Closed-form bounds for a benzenoid C₃₄H₂₀ hydrocarbon of eight rings in the Hubbard model

The molecule is C₃₄H₂₀, with the SMILES c1ccc2cc3cc4c(ccc5cc6ccc7ccc8ccccc8c7c6cc54)cc3cc2c1. Its 34 carbons, numbered in that order, have one π orbital each, and the 41 bonds are 1–2–…–29, 30–31–32–33–34, 1–34, 4–33, 6–31, 8–29, 9–30, 12–29, 14–27, 17–26 and 20–25. The Hamiltonian is H = −t Σ hᵢⱼ + U Σ nᵢ↑nᵢ↓, where hᵢⱼ = Σσ (c†ᵢσ cⱼσ + h.c.) hops along a bond. Here t = 1 and U = 12, so energies are in units of t.

We bracket E₀, the lowest energy of this finite lattice model with 34 π electrons, from the bond graph and its spectrum. Working figures are rounded, while bounds come from interval arithmetic.

Bounds are rounded outwards (lower ones down, upper ones up), and working figures to the nearest. Gaps and percentages come from the printed bounds.

The graph is bipartite, with the 17 atoms 1, 3, 5, 7, 9, 11, 13, 15, 17, 19, 21, 23, 25, 27, 29, 31 and 33 on one sublattice and 17 on the other, so by Lieb's theorem the ground state has spin 0. Its adjacency matrix A has no zero eigenvalues, and the eigenvalues are ±x, where y = x² solves y¹⁷ − 41y¹⁶ + 758y¹⁵ − … − 1225 = 0. So x = 2.56691, 2.45522, 2.28697, 2.06736, 1.85512, 1.64193, 1.51732, 1.45031, 1.35880, 1.27000, 1.18358, 1.07464, 0.95072, 0.79704, 0.66547, 0.47884 and 0.33063. Dropping the repulsion gives E₀ ≥ −2Σx ≥ −47.902.

At half filling the repulsion equals 6Σ(nᵢ − 1)². Give each atom all of its repulsion and half of each hop. Its d neighbours act as one orbital with hopping √d/2, so that star's lowest energy is 3 − √(9 + d). With 20 of degree 2 and 14 of degree 3, E₀ ≥ −20×0.3167 − 14×0.4642 = −12.8328.

Langer and Mattis's bound splits H − 102 by spin, into two copies of Tσ + 3Σsᵢ(nᵢσ − ½), where Tσ is one spin's hopping and sᵢ = 2nᵢ,−σ − 1 = ±1 is conserved. With s the diagonal matrix of those signs, each is at least −½tr√(A² + 9 − 3(As + sA)). Changing sign on one sublattice reverses only the last term, so by concavity it can be dropped:
E₀ ≥ 102 − tr√(A² + 9) ≈ 102 − 2(3.9483 + 3.8766 + 3.7723 + 3.6433 + 3.5272 + 3.4199 + 3.3619 + 3.3322 + 3.2934 + 3.2577 + 3.2250 + 3.1867 + 3.1470 + 3.1041 + 3.0729 + 3.0380 + 3.0182) = −12.4494, and the certified bound is E₀ ≥ −12.450.

For upper bounds, let the two spins fill the negative levels of −A with opposite staggered potentials ±Δ. At Δ = 5.8, with ω = √(x² + Δ²), each eigenvalue ±x contributes −x²/ω to the hopping energy and Δ/ω to the total staggered moment.

x | eigenvalues | ω | x²/ω | Δ/ω
2.56691 | 2 | 6.34264 | 1.03885 | 0.91445
2.45522 | 2 | 6.29826 | 0.95711 | 0.92089
2.28697 | 2 | 6.23460 | 0.83890 | 0.93029
2.06736 | 2 | 6.15743 | 0.69412 | 0.94195
1.85512 | 2 | 6.08946 | 0.56515 | 0.95247
1.64193 | 2 | 6.02793 | 0.44724 | 0.96219
1.51732 | 2 | 5.99519 | 0.38402 | 0.96744
1.45031 | 2 | 5.97858 | 0.35182 | 0.97013
1.35880 | 2 | 5.95704 | 0.30994 | 0.97364
1.27000 | 2 | 5.93742 | 0.27165 | 0.97686
1.18358 | 2 | 5.91953 | 0.23665 | 0.97981
1.07464 | 2 | 5.89872 | 0.19578 | 0.98326
0.95072 | 2 | 5.87740 | 0.15379 | 0.98683
0.79704 | 2 | 5.85451 | 0.10851 | 0.99069
0.66547 | 2 | 5.83805 | 0.07586 | 0.99348
0.47884 | 2 | 5.81973 | 0.03940 | 0.99661
0.33063 | 2 | 5.80942 | 0.01882 | 0.99838

The hopping energy is −13.37522, and the moment per atom is m = 0.967022. Each atom's double occupancy is (1 − mᵢ²)/4, and uneven moments only lower the total, so this spin-density wave's repulsion is at most 102(1 − m²) ≈ 6.61658, and E₀ ≤ −6.758. A self-consistent unrestricted determinant reaches −6.762.

A product of singlets puts the six-electron ground state on the hexagons {1, 2, 3, 4, 33, 34}, {6, 7, 8, 9, 30, 31}, {12, 13, 14, 27, 28, 29} and {17, 18, 19, 20, 25, 26} (at most −1.3998 each) and the two-electron one on 10–11, 15–16, 21–22 and 23–24 (6 − √40 = −0.3246 each), and leaves one electron on each of atoms 5 and 32. The other 13 bonds average to zero, so E₀ ≤ −6.897.

With the product of singlets, −12.450 ≤ E₀ ≤ −6.897, a gap of 81% of that state's binding energy from separate atoms. Redoing the closed-form constructions at other U, with Δ retuned (to 0, the free determinant, for U ≤ 2), gives:

U | E₀ ≥ | ≤ spin-density wave | ≤ product of singlets | gap to the best of these
0.5 | −43.906 | −43.651 | −36.163 | 0.58%
1 | −40.391 | −39.401 | −32.650 | 2.5%
2 | −34.561 | −30.901 | −26.581 | 12%
4 | −26.300 | −18.760 | −17.988 | 40%
8 | −17.145 | −10.003 | −10.080 | 70%
16 | −9.689 | −5.092 | −5.226 | 85%